A trapped atom with Weyl spin–orbit coupling

A spin-½ particle in three continuum dimensions has H = ½p² + ½r² + σ·p + ½σ·L, with Pauli matrices σ and ħ = m = 1. Enclose E, the third level of total angular momentum J = 5/2.

Bounds, including intermediate ones, are rounded outwards (lower ones down, upper ones up). Relative gaps come from the printed numbers.

The oscillator states (n, ℓ) in this sector have ℓ = 2 or 3, and energy 2n + ℓ + 3/2. On them σ·L = 2 and −4. The term in σ·p joins (n, 2) to (n, 3), with the squared element (n + 7/2), and (n, 3) to (n + 1, 2), with (n + 1). The sector is a chain with energies aᵢ and bonds bᵢ from i to i + 1:
i | n, ℓ | aᵢ | bᵢ²
0 | 0, 2 | 4.5 | 3.5
1 | 0, 3 | 2.5 | 1
2 | 1, 2 | 6.5 | 4.5
3 | 1, 3 | 4.5 | 2
4 | 2, 2 | 8.5 | 5.5
5 | 2, 3 | 6.5 | 3
6 | 3, 2 | 10.5 | 6.5
7 | 3, 3 | 8.5 | 4
8 | 4, 2 | 12.5 | 7.5
9 | 4, 3 | 10.5 | 5
10 | 5, 2 | 14.5 | 8.5
11 | 5, 3 | 12.5 | 6
12 | 6, 2 | 16.5 | 9.5
13 | 6, 3 | 14.5 | 7

Cutting the chain gives upper bounds. For lower bounds, Cauchy–Schwarz trades each bond b of the tail for shifts −w and −b²/w of its two sites. If the tail then stays above ε, there are at most as many levels below ε as negative pivots dᵢ = aᵢ − ε − bᵢ²/dᵢ₊₁.

Keep 6 sites, with w alternating between 0.78 and 2.1 from b₅ on. Site 6 becomes 10.5 − 2.1 − 3/0.78 ≥ 4.55, and site 7 becomes 8.5 − 0.78 − 6.5/2.1 ≥ 4.62. Every two sites these rise by 0.72 and 1.5. At ε = 4.55:
  d₅ = 1.95 − 0.78 ≈ 1.17
  d₄ = 3.95 − 5.5/1.17 ≈ −0.750855
  d₃ = −0.05 + 2/0.750855 ≈ 2.61363
  d₂ = 1.95 − 4.5/2.61363 ≈ 0.2283
  d₁ = −2.05 − 1/0.2283 ≈ −6.43
  d₀ = −0.05 + 3.5/6.43 ≈ 0.49
With two negative pivots, E ≥ 4.55. The plain cut at ε = 5.08 has
  d₅ = 1.42
  d₄ = 3.42 − 5.5/1.42 ≈ −0.45324
  d₃ = −0.58 + 2/0.45324 ≈ 3.8327
  d₂ = 1.42 − 4.5/3.8327 ≈ 0.2459
  d₁ = −2.58 − 1/0.2459 ≈ −6.647
  d₀ = −0.58 + 3.5/6.647 ≈ −0.053
With three negative pivots, E ≤ 5.08.

Keep 12 sites, with w alternating between 0.56 and 1.1 from b₁₁ on. Site 12 becomes 16.5 − 1.1 − 6/0.56 ≥ 4.6857142, and site 13 becomes 14.5 − 0.56 − 9.5/1.1 ≥ 5.3036363. Every two sites these rise by 0.21 and 1.1. At ε = 4.5798714:
  d₁₁ = 7.9201286 − 0.56 ≈ 7.3601286
  d₁₀ = 9.9201286 − 8.5/7.3601286 ≈ 8.765257
  d₉ = 5.9201286 − 5/8.765257 ≈ 5.3496947
  d₈ = 7.9201286 − 7.5/5.3496947 ≈ 6.51817944
  d₇ = 3.9201286 − 4/6.51817944 ≈ 3.306460315
  d₆ = 5.9201286 − 6.5/3.306460315 ≈ 3.954280115
  d₅ = 1.9201286 − 3/3.954280115 ≈ 1.1614570055
  d₄ = 3.9201286 − 5.5/1.1614570055 ≈ −0.815302823
  d₃ = −0.0798714 + 2/0.815302823 ≈ 2.37320486
  d₂ = 1.9201286 − 4.5/2.37320486 ≈ 0.02395854
  d₁ = −2.0798714 − 1/0.02395854 ≈ −43.81864
  d₀ = −0.0798714 + 3.5/43.81864 ≈ 0.0000033
With two negative pivots, E ≥ 4.5798714. The plain cut at ε = 4.5798798 has
  d₁₁ = 7.9201202
  d₁₀ = 9.9201202 − 8.5/7.92012 ≈ 8.846904
  d₉ = 5.9201202 − 5/8.846904 ≈ 5.3549507
  d₈ = 7.9201202 − 7.5/5.3549507 ≈ 6.5195471
  d₇ = 3.9201202 − 4/6.5195471 ≈ 3.30658065
  d₆ = 5.9201202 − 6.5/3.30658065 ≈ 3.95434326
  d₅ = 1.9201202 − 3/3.95434326 ≈ 1.16146072
  d₄ = 3.9201202 − 5.5/1.16146072 ≈ −0.81529608
  d₃ = −0.0798798 + 2/0.81529608 ≈ 2.37321675
  d₂ = 1.9201202 − 4.5/2.37321675 ≈ 0.02395964
  d₁ = −2.0798798 − 1/0.02395964 ≈ −43.81673
  d₀ = −0.0798798 + 3.5/43.81673 ≈ −0.0000016
With three negative pivots, E ≤ 4.5798798.

In exact arithmetic, with gaps relative to the oscillator energy 1:
sites | first w | lower | upper | relative gap | seconds
3 | 3.7 | 2.4 | 6.9 | 4.5 | 0.03
4 | 1.1 | 3.5 | 5.6 | 2.1 | 0.03
5 | 3.8 | 3.9 | 5.6 | 1.7 | 0.03
6 | 0.78 | 4.55 | 5.08 | 0.53 | 0.04
8 | 0.64 | 4.578 | 4.613 | 0.035 | 0.04
10 | 0.58 | 4.57985 | 4.58067 | 8.2e-4 | 0.04
12 | 0.56 | 4.5798714 | 4.5798798 | 8.4e-6 | 0.04
15 | 0.93 | 4.5798716190 | 4.5798716223 | 3.3e-9 | 0.04

The eigenstate's weights on sites 0 to 11 are about 0.0180, 3.3e-5, 0.0573, 0.0458, 0.1377, 0.5616, 0.1077, 0.0641, 0.0060, 0.0016, 1.0e-4 and 1.6e-5 (uncertified).

The lowest level at four values of J:
J | without σ·p | lower | upper
1/2 | 1.5 | 0.06804 | 0.06805
3/2 | 2 | 0.63197 | 0.63198
5/2 | 2.5 | 1.18276 | 1.18277
7/2 | 3 | 1.72262 | 1.72263
Of these, J = 1/2 is the lowest.